Does a stack of three dielectric layers reflect at every angle up to 45°?

An infinite stack of period 1 has thicknesses d = 0.1, 0.5 and 0.4 and permittivities ε = 10, 12.5 and 2.5. Let ν be the period over the vacuum wavelength, and λ = (2πν)². Light that has angle θ in vacuum obeys −(p u′)′ = λ w u, with p = 1 and w = ε − sin²θ for TE waves, or p = 1/ε and w = 1 − sin²θ/ε for TM waves. The first gap runs from ν₁ to ν₂. Is any frequency in it for both polarizations and all θ ≤ 45°?

Bounds are rounded outwards (lower ones down, upper ones up). Percentages come from the printed numbers.

As θ grows w falls, so by min–max every edge rises, and only ν₂ at 0° and ν₁ at 45° matter. At 0° the two polarizations have the same bands, so start there with TE. The edges are the two lowest antiperiodic eigenvalues λⱼ = 1/xⱼ, and by Hadamard's theorem the period's transfer matrix has (2 + tr T)/4 = Π(1 − λxⱼ). A layer with r = d/p, m = wd and φ² = λrm multiplies (u, pu′) by [[cos φ, r sin φ/φ], [−λm sin φ/φ, cos φ]]. The running product T is a power series with exact rational coefficients, shown here cut short and rounded:

through layer | r | m | T₁₁ | T₁₂ | T₂₁ | T₂₂
1 | 0.1 | 1 | 1 − 0.05λ + 0.00041667λ² | 0.1 − 0.0016667λ | −λ + 0.016667λ² | 1 − 0.05λ + 0.00041667λ²
2 | 0.5 | 6.25 | 1 − 2.1125λ + 0.75419λ² | 0.6 − 0.44333λ | −7.25λ + 5.1469λ² | 1 − 2.2375λ + 0.82138λ²
3 | 0.4 | 1 | 1 − 5.2125λ + 3.4354λ² | 1 − 1.485λ | −8.25λ + 8.7760λ² | 1 − 3.0375λ + 1.7589λ²

The full, unrounded product has
(2 + tr T)/4 ≈ 1 − 2.0625 λ + 1.29858 λ² − 0.320993 λ³ + 0.0423214 λ⁴ − 0.00346885 λ⁵ + …

The xⱼ are the Green's operator's eigenvalues, all positive, and Newton's identities give its traces sₙ = Σ xⱼⁿ:
s₁ = Σr Σm/4 = 1×8.25/4 = 2.0625
s₂ ≈ 2.0625 s₁ − 1.29858 × 2 ≈ 1.65675
s₃ ≈ 2.0625 s₂ − 1.29858 s₁ + 0.320993 × 3 ≈ 1.70170
s₄ ≈ 2.0625 s₃ − 1.29858 s₂ + 0.320993 s₁ − 0.0423214 × 4 ≈ 1.85110
s₅ ≈ 2.0625 s₄ − 1.29858 s₃ + 0.320993 s₂ − 0.0423214 s₁ + 0.00346885 × 5 ≈ 2.06996

Since x₁ ≤ s₁, ν₁ ≥ 0.110 (Lyapunov, Krein). The ratio sₙ/sₙ₋₁ bounds x₁ from below, being a weighted mean of the xⱼ. Likewise the roots of (s₃ − xs₂)(s₅ − xs₄) = (s₄ − xs₃)² are Ritz values, and bound x₁ and x₂ from below. From these s₂ to s₅, x² − 1.6336x + 0.56061 ≈ 0, so x₁ ≥ 1.1432 and x₂ ≥ 0.490. Each leaves less of s₅ for the other: x₁⁵ + x₂⁵ ≤ s₅, with x₂ ≤ x₁, gives x₁ ≤ 1.1535 and x₂ ≤ 0.652. The exact traces confirm all four. Without rounding, in terms of ν = 1/(2π√x), and ending at other traces, against a true gap of about 0.063656 (uncertified, from the roots of 2 + tr T):

last trace | ν₁ | ν₂ | share of the gap proved
1 | ≥ 0.110 | ≥ 0.156 | none
2 | [0.140, 0.178] | ≥ 0.166 | none
3 | [0.145, 0.158] | ≥ 0.172 | 22.0%
4 | [0.1473, 0.1516] | [0.180, 0.354] | 44.6%
5 | [0.14819, 0.14886] | [0.197, 0.228] | 75.6%
6 | [0.148380, 0.148436] | [0.2087, 0.2142] | 94.7%
7 | [0.1483976, 0.1484018] | [0.21150, 0.21236] | 99.1%
8 | [0.1483989, 0.1483993] | [0.21197, 0.21211] | 99.9%
9 | [0.1483990, 0.1483991] | [0.212042, 0.212062] | 99.98%

For TM at 45°:

through layer | r | m | T₁₁ | T₁₂ | T₂₁ | T₂₂
1 | 1 | 0.095 | 1 − 0.0475λ + 0.00037604λ² | 1 − 0.015833λ | −0.095λ + 0.0015042λ² | 1 − 0.0475λ + 0.00037604λ²
2 | 6.25 | 0.48 | 1 − 2.1413λ + 0.75290λ² | 7.25 − 4.9377λ | −0.575λ + 0.40680λ² | 1 − 2.0275λ + 0.69423λ²
3 | 1 | 0.32 | 1 − 2.8763λ + 1.5372λ² | 8.25 − 8.1785λ | −0.895λ + 1.2011λ² | 1 − 4.5075λ + 2.7267λ²

The full, unrounded product has
(2 + tr T)/4 ≈ 1 − 1.8459375 λ + 1.065983 λ² − 0.2425170 λ³ + 0.02943837 λ⁴ − 0.002221225 λ⁵ + …

s₁ = Σr Σm/4 = 8.25×0.895/4 = 1.8459375
s₂ ≈ 1.8459375 s₁ − 1.065983 × 2 ≈ 1.275519
s₃ ≈ 1.8459375 s₂ − 1.065983 s₁ + 0.2425170 × 3 ≈ 1.114341
s₄ ≈ 1.8459375 s₃ − 1.065983 s₂ + 0.2425170 s₁ − 0.02943837 × 4 ≈ 1.027240
s₅ ≈ 1.8459375 s₄ − 1.065983 s₃ + 0.2425170 s₂ − 0.02943837 s₁ + 0.002221225 × 5 ≈ 0.9744521

From these s₂ to s₅, x² − 1.43394x + 0.447390 ≈ 0, so x₁ ≥ 0.97514 and x₂ ≥ 0.458. Then x₁ ≤ 0.99069 and x₂ ≤ 0.622. The exact traces confirm all four. Without rounding, in terms of ν = 1/(2π√x), and ending at other traces, against a true gap of about 0.05644:

last trace | ν₁ | ν₂ | share of the gap proved
1 | ≥ 0.117 | ≥ 0.165 | none
2 | [0.149, 0.192] | ≥ 0.178 | none
3 | [0.156, 0.171] | ≥ 0.181 | 17.7%
4 | [0.1586, 0.1648] | [0.187, 0.386] | 39.3%
5 | [0.1599, 0.1612] | [0.201, 0.235] | 70.5%
6 | [0.16028, 0.16041] | [0.2133, 0.2192] | 93.7%
7 | [0.1603290, 0.1603388] | [0.21621, 0.21711] | 99.0%
8 | [0.1603323, 0.1603332] | [0.21668, 0.21682] | 99.8%
9 | [0.1603325, 0.1603327] | [0.216759, 0.216779] | 99.98%

So ν₁ at 45° lies in [0.1603325, 0.1603327] for TM, and nine traces likewise put it in [0.15175, 0.15176] for TE, against [0.212042, 0.212062] for ν₂ at 0°. Hence 0.1603327 < ν < 0.212042 is in the gap throughout, which is 81% of the gap proved at 0°.